Lower bounds from smaller clusters, for a biexciton with hole masses 5 and 1.5 and electron masses 3 and 1 in a plane

Four point charges move in a continuous plane, with H = Σ pᵢ²/2mᵢ + Σᵢ<ⱼ qᵢqⱼ/rᵢⱼ and ħ = 1. Particles 1 to 4 have charges +1, −1, +1, −1 and masses 5, 3, 1.5, 1. E is the bottom of the spectrum, at zero total momentum. Labels such as 12 name groups of particles. Bound E by splitting H.

Bounds are rounded outwards (lower ones down, upper ones up). Gaps, and percentages of them, come from the printed numbers.

If H is split into pieces, E is at least the sum of their ground energies. An attraction −g/r with kinetic energy νk²/2, where the momentum k is conjugate to the separation, has the ground energy −2g²/ν. An isolated pair has ν = 1/mᵢ + 1/mⱼ:
attracting pairs | g | ν | energy alone
12 | 1 | 8/15 | −3.75
14 | 1 | 1.2 | −5/3
23 | 1 | 1 | −2
34 | 1 | 5/3 | −1.2

Drop the repulsions (13, 24) and divide each particle's kinetic energy equally among its attractions. Rounded down, the pairs get ν₁₂ = 4/15; ν₁₄ = 0.6; ν₂₃ = 0.5; ν₃₄ = 5/6, so E ≥ −2[1/(4/15) + 1/0.6 + 1/0.5 + 1/(5/6)] ≥ −17.234. Better, particle 1 gives all to 12; 2 gives all to 12; 3 gives 0.83 to 23 and 0.17 to 34; 4 gives 0.56 to 14 and 0.44 to 34. Then ν₁₂ = 8/15; ν₁₄ = 0.56; ν₂₃ = ν₃₄ = 0.5533, and E ≥ −2[1/(8/15) + 1/0.56 + 2 × 1/0.5533] ≥ −14.551.

At zero total momentum p₁ can be eliminated, and any combination Σcₙpₙ with cⱼ − cᵢ = 1 (and c₁ = 0) is conjugate to the separation of i and j. A semidefinite program picks
k₁₂ = p₂ + 0.546p₃ + 0.332p₄, ν₁₂ = 0.489
k₁₄ = 0.117p₂ + 0.275p₃ + p₄, ν₁₄ = 0.823
k₂₃ = −0.198p₂ + 0.802p₃ + 0.194p₄, ν₂₃ = 0.741
k₃₄ = −0.058p₂ − 0.44p₃ + 0.56p₄, ν₃₄ = 0.936
To three decimals, Σνk² is 0.532p₂² + 0.866p₃² + 1.198p₄² + 0.399p₂·p₃ + 0.4p₂·p₄ + 0.399p₃·p₄, and twice the kinetic energy is 0.533p₂² + 0.867p₃² + 1.2p₄² + 0.4p₂·p₃ + 0.4p₂·p₄ + 0.4p₃·p₄. Unrounded, the latter minus the former is positive semidefinite. So E ≥ −2[1/0.489 + 1/0.823 + 1/0.741 + 1/0.936] ≥ −11.356.

A triple can also keep part of a repulsion. Each takes a positive part of the kinetic form, which fixes its three ν (rounded here, with their shares of the isolated values; the rest of each is spent in triples that lack that pair). Its energy is at least inf (hφ)/φ for its Hamiltonian h and any φ > 0 (Barta). Here log φ is a polynomial of 255 terms in compactified distances, and Bernstein expansions verify the infimum. With optimized shares:
124: potential −0.47/r₁₂ − 0.78/r₁₄ + 0.76/r₂₄, with ν₁₂ = 0.2449 (46%), ν₁₄ = 0.6408 (53%), ν₂₄ = 0.3367 (25%). Its pair 14 alone would have −1.899, and the triple is above −1.9302.
123: potential −0.53/r₁₂ − 0.81/r₂₃ + 0.81/r₁₃, with ν₁₂ = 0.2846 (53%), ν₂₃ = 0.6450 (65%), ν₁₃ = 0.2358 (27%). Its pair 23 alone would have −2.034, and the triple is above −2.1411.
234: potential −0.19/r₂₃ − 0.54/r₃₄ + 0.24/r₂₄, with ν₂₃ = 0.2574 (26%), ν₃₄ = 0.7580 (45%), ν₂₄ = 0.1633 (12%). Its pair 34 alone would have −0.7694, and the triple is above −0.7941.
134: potential −0.22/r₁₄ − 0.46/r₃₄ + 0.19/r₁₃, with ν₁₄ = 0.3825 (32%), ν₃₄ = 0.6873 (41%), ν₁₃ = 0.0779 (9.0%). Its pair 34 alone would have −0.6157, and the triple is above −0.7818, by a smaller φ of 71 terms.
So E ≥ −1.9302 − 2.1411 − 0.7941 − 0.7818 ≥ −5.648.

From above, 200 correlated Gaussians give E ≤ −5.014, in ball arithmetic. Relative to that energy:
pieces | E ≥ | gap | seconds
pairs, equal shares | −17.234 | 244% | –
pairs, tuned shares | −14.551 | 190% | –
pairs, mixed momenta | −11.356 | 126% | 0.03
triples | −5.648 | 13% | 350
Thus −5.648 ≤ E ≤ −5.014, from the row for triples. Triples close 90% of the gap that pairs leave.

The rest is uncertified. The triples' own trial energies add up to −5.494, so up to about 24% of their gap comes from bounding them, and the rest from the splitting. With the repulsions dropped, the best triples would give about −10.9. In the Gaussian state the repulsion is 1.27 (13) and 1.22 (24), or 39% of the pairs' gap of 6.342. Each triple's mean in that state exceeds its bound. The last column is the loss, relative to |E|, of the best splitting without that triple and its copies.
triple | mean | excess, over all copies | loss without it
124 | −1.7396 | 0.1906 | 17%
123 | −1.9709 | 0.1702 | 25%
234 | −0.6826 | 0.1115 | 4.8%
134 | −0.6214 | 0.1604 | 3.1%

The relaxations' optimal ⟨1/r⟩, beside the Gaussian state's:
pairs | coupling | pairs' optimum | triples' optimum | Gaussians
12 | −1 | 8.18 | 6.2 | 7.11
13 | +1 | dropped | 1.5 | 1.27
14 | −1 | 4.86 | 2.4 | 1.46
23 | −1 | 5.40 | 2.6 | 1.59
24 | +1 | dropped | 1.4 | 1.22
34 | −1 | 4.27 | 2.6 | 2.36